Sturm sequences for ten bosons that pair into molecules

Atoms a and molecules b are bosons with a†a + 2b†b = 10, and H = Ub†²b² + δb†b + g(b†a² + h.c.). Enclose the two lowest levels E₀ and E₁ for
  (a) U = 2, δ = 2, g = 3
  (b) U = 2, δ = −6, g = 1
  (c) U = 1, δ = 8, g = 2
  (d) U = 3, δ = 2, g = 1

Bounds are rounded outwards (lower ones down, upper ones up), and square roots are rounded up. Percentages come from the rounded numbers as printed, and are rounded up.

(a) In the states with k molecules, for k = 0 to 5, H is tridiagonal, and the squared element from k to k + 1 is cₖ = g²(k + 1)(10 − 2k)(9 − 2k). The diagonal is d = (0, 2, 8, 18, 32, 50), and c = (810, 1008, 810, 432, 90). With √c ≤ (28.5, 31.8, 28.5, 20.8, 9.5), Gershgorin gives E₀ ≥ −58.3. Gaussian elimination writes H − E as a sum of squares, weighted by the pivots q₀ = d₀ − E and qₖ₊₁ = dₖ₊₁ − E − cₖ/qₖ. By Sylvester's law of inertia, as many are negative as there are levels below E. They are exact fractions, shown rounded:
E | pivots (rounded) | levels below E
−44 | 44.00, 27.59, 15.47, 9.63, 31.13, 91.11 | 0
−43 | 43.00, 26.16, 12.47, −3.95, 184.49, 92.51 | 1
−13 | 13.00, −47.31, 42.31, 11.85, 8.56, 52.48 | 1
−12 | 12.00, −53.50, 38.84, 9.15, −3.23, 89.82 | 2
So −44 < E₀ < −43 and −13 < E₁ < −12. E₁ − E₀ is 31 to within 3.3%.

(b) The diagonal is d = (0, −6, −8, −6, 0, 10), and c = (90, 112, 90, 48, 10). With √c ≤ (9.5, 10.6, 9.5, 7, 3.2), Gershgorin gives E₀ ≥ −28.1.
E | pivots (rounded) | levels below E
−22.9 | 22.90, 12.97, 6.26, 2.53, 3.95, 30.37 | 0
−22.8 | 22.80, 12.85, 6.09, 2.01, −1.06, 42.21 | 1
−11.8 | 11.80, −1.83, 65.10, 4.42, 0.93, 11.09 | 1
−11.7 | 11.70, −1.99, 59.92, 4.20, 0.27, −15.93 | 2
So −22.9 < E₀ < −22.8 and −11.8 < E₁ < −11.7. E₁ − E₀ is 11.1 to within 1.0%.

(c) The diagonal is d = (0, 8, 18, 30, 44, 60), and c = (360, 448, 360, 192, 40). With √c ≤ (19, 21.2, 19, 13.9, 6.4), Gershgorin gives E₀ ≥ −32.2.
E | pivots (rounded) | levels below E
−22.1 | 22.10, 13.81, 7.66, 5.11, 28.50, 80.70 | 0
−22 | 22.00, 13.64, 7.15, 1.63, −52.02, 82.77 | 1
1.3 | −1.30, 283.62, 15.12, 4.89, 3.45, 47.09 | 1
1.4 | −1.40, 263.74, 14.90, 4.44, −0.63, 121.89 | 2
So −22.1 < E₀ < −22 and 1.3 < E₁ < 1.4. E₁ − E₀ is 23.4 to within 0.5%.

(d) The diagonal is d = (0, 2, 10, 24, 44, 70), and c = (90, 112, 90, 48, 10). With √c ≤ (9.5, 10.6, 9.5, 7, 3.2), Gershgorin gives E₀ ≥ −18.1.
E | pivots (rounded) | levels below E
−11.7 | 11.70, 6.01, 3.06, 6.26, 48.03, 81.49 | 0
−11.6 | 11.60, 5.84, 2.43, −1.49, 87.79, 81.49 | 1
2.4 | −2.40, 37.10, 4.58, 1.95, 17.04, 67.01 | 1
2.5 | −2.50, 35.50, 4.35, 0.79, −19.50, 68.01 | 2
So −11.7 < E₀ < −11.6 and 2.4 < E₁ < 2.5. E₁ − E₀ is 14.1 to within 0.8%.